Thermal correlation of the spin-½ compass–Heisenberg model on the triangular lattice at T = 16

The infinite triangular lattice has a site at each integer (x,y). Sites that differ by (1,0) share a bond of type 1, that differ by (0,1) share a bond of type 2, and those that differ by (1,−1) share a bond of type 3. Each site has Pauli matrices X, Y, Z, and H is the sum of 2 XᵢXⱼ − YᵢYⱼ − ZᵢZⱼ over bonds of type 1, −XᵢXⱼ + 2 YᵢYⱼ − ZᵢZⱼ over bonds of type 2 and −XᵢXⱼ − YᵢYⱼ + 2 ZᵢZⱼ over bonds of type 3. Bound ⟨X₁X₂⟩, where spin 1 is on the site at (0,0) and spin 2 is on the site at (1,0), in any equilibrium state at temperature T = 16 that has all of H's symmetries.

Bounds are rounded outwards (lower ones down, upper ones up), unless marked "about". Gaps come from the printed numbers.

In equilibrium no local operator a can lower the free energy, which gives the energy–entropy balance ⟨a†[H,a]⟩/T ≥ ⟨a†a⟩ ln(⟨a†a⟩/⟨aa†⟩). The right side is convex, and so at least its tangent (1 + t)⟨a†a⟩ − c⟨aa†⟩ whenever c ≥ eᵗ.

Number the nearby sites 3 = (−1,0), 4 = (0,1), 5 = (0,−1), 6 = (1,−1), 7 = (−1,1), 8 = (2,0), 9 = (1,1), 10 = (2,−1). Then [H, X₁] = 2iZ₁Y₂ + 2iZ₁Y₃ − 2iY₁Z₂ − 2iY₁Z₃ − 4iZ₁Y₄ − 4iZ₁Y₅ − 2iY₁Z₄ − 2iY₁Z₅ + 2iZ₁Y₆ + 2iZ₁Y₇ + 4iY₁Z₆ + 4iY₁Z₇ and [H, Z₁] = −4iY₁X₂ − 4iY₁X₃ − 2iX₁Y₂ − 2iX₁Y₃ + 2iY₁X₄ + 2iY₁X₅ + 4iX₁Y₄ + 4iX₁Y₅ + 2iY₁X₆ + 2iY₁X₇ − 2iX₁Y₆ − 2iX₁Y₇, and so on. Symmetry, with complex conjugation, reduces the averages needed below to m₁ = ⟨X₁X₂⟩, m₂ = ⟨Z₁Z₂⟩, m₃ = ⟨X₂X₅⟩, m₄ = ⟨X₂X₃⟩, m₅ = ⟨Z₂Z₃⟩ and m₆ = ⟨Z₂Z₅⟩. Each inequality is scaled to whole numbers.

For a lower bound:
a = −iY₂ + X₁Z₂ has ⟨a†a⟩ = 2 − 2m₁, ⟨aa†⟩ = 2 + 2m₁ and ⟨a†[H,a]⟩ = 8 − 48m₁ + 40m₂ − 8m₃ + 8m₄, and with t = 1, c = 11/4 gives 4 + 13m₁ + 5m₂ − m₃ + m₄ ≥ 0.
a = −iY₂ + X₁Z₂ − iY₁ + Z₁X₂ has ⟨a†a⟩ = 4 − 4m₁ + 8m₂, ⟨aa†⟩ = 4 + 4m₁ and ⟨a†[H,a]⟩ = 24 − 88m₁ + 80m₂ − 48m₃ + 16m₄ + 16m₅ + 16m₆, and with t = 1, c = 11/4 gives 9 + 27m₁ − 22m₂ − 6m₃ + 2m₄ + 2m₅ + 2m₆ ≥ 0.
The positive operator (1 + X₂X₅)(1 + X₁X₅) gives 1 + m₁ + m₂ + m₃ ≥ 0.
The positive operator (1 + X₂X₅)(1 + Y₂Y₅) gives 1 + 2m₃ − m₆ ≥ 0.
The positive operator (1 − X₂X₃)(1 − Y₂Y₃) gives 1 − m₄ − 2m₅ ≥ 0.
Added with weights 7, 2, 11, 4, 2, these make 63 + 156m₁ + 2m₂ + 9m₄ ≥ 0. As no m exceeds 1 in size, m₁ ≥ −37/78, about −0.474.

For an upper bound:
a = −Y₁Y₂ − Z₁Z₂ has ⟨a†a⟩ = 2 − 2m₁, ⟨aa†⟩ = 2 − 2m₁ and ⟨a†[H,a]⟩ = −48m₁ + 40m₂ − 16m₃ + 16m₄, and with t = 0, c = 1 gives −6m₁ + 5m₂ − 2m₃ + 2m₄ ≥ 0.
a = −iY₂ − X₁Z₂ + iY₁ + Z₁X₂ has ⟨a†a⟩ = 4 + 4m₁, ⟨aa†⟩ = 4 − 4m₁ − 8m₂ and ⟨a†[H,a]⟩ = −8 − 88m₁ + 96m₂ + 16m₃ − 16m₄, and with t = 1/8, c = 17/15 gives −7 − 218m₁ − 46m₂ + 15m₃ − 15m₄ ≥ 0.
a = −iY₂ − X₁Z₂ − iY₁ − Z₁X₂ has ⟨a†a⟩ = 4 + 4m₁, ⟨aa†⟩ = 4 − 4m₁ + 8m₂ and ⟨a†[H,a]⟩ = −24 − 104m₁ + 96m₂ + 16m₃ − 16m₄, and with t = −1/8, c = 23/26 gives −19 − 176m₁ + 170m₂ + 13m₃ − 13m₄ ≥ 0.
Added with weights 129, 17, 1, these make −138 − 4656m₁ + 33m₂ + 10m₃ − 10m₄ ≥ 0. As no m exceeds 1 in size, m₁ ≤ −85/4656, about −0.018.

Imposing this for every a on k connected sites, at 12 equally spaced t up to ±0.6875, with stationarity and positive density matrices on k + 1 sites, is a semidefinite program. Gaps are relative to the size of a 14-site cluster's uncertified −0.11.
k | shapes of k sites | unknown averages | m₁ ≥ | m₁ ≤ | gap | time
1 | 1 | 2 | −1.000 | 0.335 | 1214% | 0.08 s
2 | 1 | 6 | −0.437 | −0.030 | 370% | 0.1 s
3 | 3 | 102 | −0.246 | −0.051 | 177% | 4 s

At k = 3, the range is [−0.564, 0.533] without the balance inequalities, [−0.545, −0.050] with only the negative t, [−0.246, −0.050] with only the positive t, and [−0.257, −0.049] with four t up to ±0.5625. Leaving out stationarity changes neither end by as much as 0.001. At other temperatures, with the t spaced to suit, it is [−0.038, −0.025] at T = 64, [−0.091, −0.041] at T = 32, [−0.511, −0.031] at T = 8 and [−0.561, 0.028] at T = 4.